Vibrational levels v = 0 to 5 of ²⁶Mg¹⁵N

The ⁴Σ⁻ state of ²⁶Mg¹⁵N, not rotating and with electron spin ignored, is modelled in cm⁻¹ on the whole line by

H = −6.399 d²/dx² + V, V = 7610y² + 400y³ − 600y⁴ − 500y⁵ + 400y⁶, y = 1 − e⁻ˣ < 1.

Here x = 1.9(r − 2.087) for a bond length r in Å, and the reduced mass 9.5099 u gives the kinetic coefficient K = 6.399. V was fitted to B3LYP/def2-TZVPP energies from 1.83 to 2.63 Å (rms error 3 cm⁻¹ about its unrounded minimum) and made to keep a single well outside that range; the rounded numbers define H.

Enclose the eigenvalues E₀ < … < E₅. Could a single Morse curve have these 6 levels? All claims are about this model, not about experiment.

Bounds, including derived ones and any figure marked "at least", are rounded outwards (lower ones down, upper ones up). Unless stated otherwise, widths and differences come from the printed numbers.

A lower bound on E₅ from a trial function needs one on E₆ first. The Morse curve M = 7300y² lies under V, since V − M ≈ 310y² + 400y³ − 600y⁴ − 500y⁵ + 400y⁶ is never negative for y ≤ 1 (Sturm's theorem). Its levels, 432.2624(v + ½) − 6.399(v + ½)², are lower bounds by the min–max principle: E₀ ≥ 214.5, E₁ ≥ 633.9, E₂ ≥ 1040.6, E₃ ≥ 1434.5, E₄ ≥ 1815.6, E₅ ≥ 2183.8 and E₆ ≥ 2539.3.

As trial functions take φ_v = exp(−(33.82 − v)x − 34.2e⁻ˣ) L_v^(67.64 − 2v)(68.4e⁻ˣ), with L a Laguerre polynomial. They are the eigenfunctions of a Morse curve close to 7484.5(y + 0.00351)², and their mean energies ε and variances σ² are rational. Kato's inequalities, ε − σ²/(β − ε) ≤ E_v ≤ ε + σ²/(ε − α) for E_(v−1) ≤ α < ε < β ≤ E_(v+1), pass each level's best bound so far to its neighbour. Going down, the first step is 2225.4881 − 58.499/(2539.3 − 2225.4881) for E₅. Going up from E₀ ≤ 218.843, the first step is 646.8353 + 39.33/427.9923 for E₁.

v | ε | σ² | lower | upper
0 | 218.8420 | 23.47 | 218.787 | 218.843
1 | 646.8353 | 39.33 | 646.740 | 646.928
2 | 1061.5145 | 35.38 | 1061.426 | 1061.600
3 | 1462.8600 | 33.91 | 1462.772 | 1462.945
4 | 1850.8556 | 41.76 | 1850.744 | 1850.964
5 | 2225.4881 | 58.499 | 2225.301 | 2225.645

Lehmann's method uses all functions at once: if (H − λ)(H − 2539.3) is negative on a j-dimensional space, at least j levels lie between λ and 2539.3, and as at most 6 lie below that, E_(6−j) > λ. Take exp(−(28.82 + k)x − 34.2e⁻ˣ) for k = 0, …, N − 1, which span φ₀ to φ₅ at N = 6. With Ritz values from above, the widths, in parts per million of the fundamental (428.0 cm⁻¹), are as follows. The first row is the table above, and the others are taken before rounding. Only the first row's time includes optimizing the exponents.

functions | E₀ | E₁ | E₂ | E₃ | E₄ | E₅ | time
one each | 130 | 440 | 410 | 400 | 510 | 800 | 600 ms
N = 6 | 0.13 | 3.1 | 19 | 45 | 110 | 370 | 9 ms
N = 10 | <0.001 | <0.001 | 0.0022 | 0.045 | 1.1 | 46 | 10 ms
N = 14 | <0.001 | <0.001 | <0.001 | <0.001 | <0.001 | 0.0079 | 10 ms

Combining the same 6 functions divides the width by 1000 for E₀, and by 2.2 for E₅. For v = 1 and 2, ε is provably below E_v (by up to 0.0095), so the mean alone would have been a false upper bound. The best of these enclosures for ²⁶Mg¹⁵N, rounded outwards, are:

v | E_v | E_v − 2E_(v−1) + E_(v−2)
0 | [218.79656, 218.79657] | –
1 | [646.83735, 646.83736] | –
2 | [1061.52404, 1061.52405] | [−13.35412, −13.35408]
3 | [1462.85887, 1462.85888] | [−13.35188, −13.35184]
4 | [1850.83875, 1850.83876] | [−13.35497, −13.35493]
5 | [2225.45689, 2225.45691] | [−13.36176, −13.36171]

A Morse spectrum has equal second differences, so these levels are not one. Extrapolating it from the lowest three gives 10E₂ − 15E₁ + 6E₀ for v = 5. That lies in [2225.45936, 2225.45967], and is too high by at least 0.0024 cm⁻¹.

Gaps and ratios use the printed bounds unless stated. Intermediate decimals and uncertified values are each rounded from full precision.